An electron in a hard sphere with a rhombic field

In atomic units and without spin, H = ½p² + 10(x² − y²) in the continuum ball r < 1, with ψ = 0 at its wall. Enclose E, the lowest level with L_z ≡ 0 mod 2, odd parity in y and odd parity in z. Levels are counted within that sector.

Bounds are rounded outwards (lower ones and floors down, upper ones up). Gaps come from the printed numbers.

Split off U = 10(x² − y²), which is at least −10 in the ball. The rest separates, and local energies bound its first levels:
level | orbital (m) | at least | with U = −10
1 | 4f (2) | 24.41 | 14.41
2 | 6h (2) | 43.76 | 33.76
3 | 6h (4) | 43.76 | 33.76
4 | 5f (2) | 54.25 | 44.25

Try f = r³(1 − r)Y(3, 2), where Y(ℓ, m) are normalized spherical harmonics with Condon–Shortley signs, taken real and going as sin mφ.
  (x² − y²)Y(3, 2) = r²[(2√33/33)Y(5, 4)], and ⟨r²⟩ = 15/26.
With ⟨½p²⟩ = 55/2, E ≤ 27.5, and the variance is 379.6. Temple's bound E ≥ ⟨H⟩ − variance/(ρ − ⟨H⟩) needs a floor ρ under level 2 but above ⟨H⟩, and 33.76 is one.

To raise it, replace U by sU − 10(1 − s), so that every level rises with s. A floor ρ for one level then stays valid at larger s. There, each negative root of (H − ρ)v = μ(H − ρ)²v in a basis gives a floor ρ + 1/μ for one of the levels below (Lehmann). With 168 polynomials, and each s chosen beforehand from their Ritz values:
s | floor used | new floors, from level 1 | seconds, given the matrices
0.9 | 44.25 for level 4 | 23.28, 41.79, 43.55 | 0.01
1 | 43.55 for level 3 | 24.25, 42.67 | 0.01
With ρ = 42.67 as the floor for level 2, the single function f gives E ≥ 27.500 − 379.6/15.17 ≥ 2. Four orthogonal functions, each normalized, do better:
function | row of H | row of H² | coefficient
r³(1 − r)Y(3, 2) | 27.5000, 11.4492, 2.0966, 0 | 1135.824, 2063.137, 183.450, 86.513 | 100
r³(1 − r)(r − 3/4)Y(3, 2) | 11.4492, 67.1667, 1.0911, 1.6526 | 2063.137, 8583.922, 207.307, 387.556 | −25
r⁵(1 − r)Y(5, 4) | 2.0966, 1.0911, 52.5000, 24.7584 | 183.450, 207.307, 4481.721, 8198.519 | −7
r⁵(1 − r)(r − 13/16)Y(5, 4) | 0, 1.6526, 24.7584, 115.2949 | 86.513, 387.556, 8198.519, 28788.419 | 2
That mixture has ⟨H⟩ ≈ 259355.0169/10678 ≈ 24.2887, ⟨H²⟩ ≈ 6324282.773/10678 ≈ 592.272 and variance 2.33, so 24.16 ≤ E ≤ 24.29.

Lehmann's lower bound is Temple's for the best mixture. Here it and Ritz's upper bound use polynomials in r, x, y and z that vanish at the wall, and Δ ≈ 18.4 is the distance to level 2.
degree | functions | Lehmann from 33.76 | Lehmann from 42.67 | Ritz | gap/Δ | seconds, given the matrices
4 | 1 | −34 | 2 | 28 | 1.4 | 0.004
5 | 2 | 23.86 | 24.14 | 24.44 | 0.016 | 0.004
6 | 5 | 23.91 | 24.15 | 24.33 | 0.0098 | 0.004
7 | 8 | 24.234 | 24.2478 | 24.2521 | 2.3e-4 | 0.004
8 | 14 | 24.2447 | 24.2493 | 24.2511 | 9.8e-5 | 0.004
10 | 30 | 24.250489 | 24.2505062 | 24.2505152 | 4.9e-7 | 0.004

The best function has ⟨x² − y²⟩ ≈ −0.0331 (f has 0), and its largest weights are 0.9915 on Y(3, 2), 0.0084 on Y(5, 4), 2.3e-5 on Y(7, 6), 2.3e-5 on Y(5, 2) and 1.7e-7 on Y(7, 2) (uncertified).

Scaling the applied field:
factor | steps in s | level 2's floor before | after | lower | upper
0.1 | 0 | 42.76 | 42.76 | 24.4139 | 24.4140
0.3 | 1 | 40.76 | 43.45 | 24.4007 | 24.4008
0.7 | 1 | 36.76 | 43.02 | 24.3347 | 24.3348
1 | 2 | 33.76 | 42.67 | 24.2505 | 24.2506
1.3 | 1 | 30.76 | 42.30 | 24.1362 | 24.1363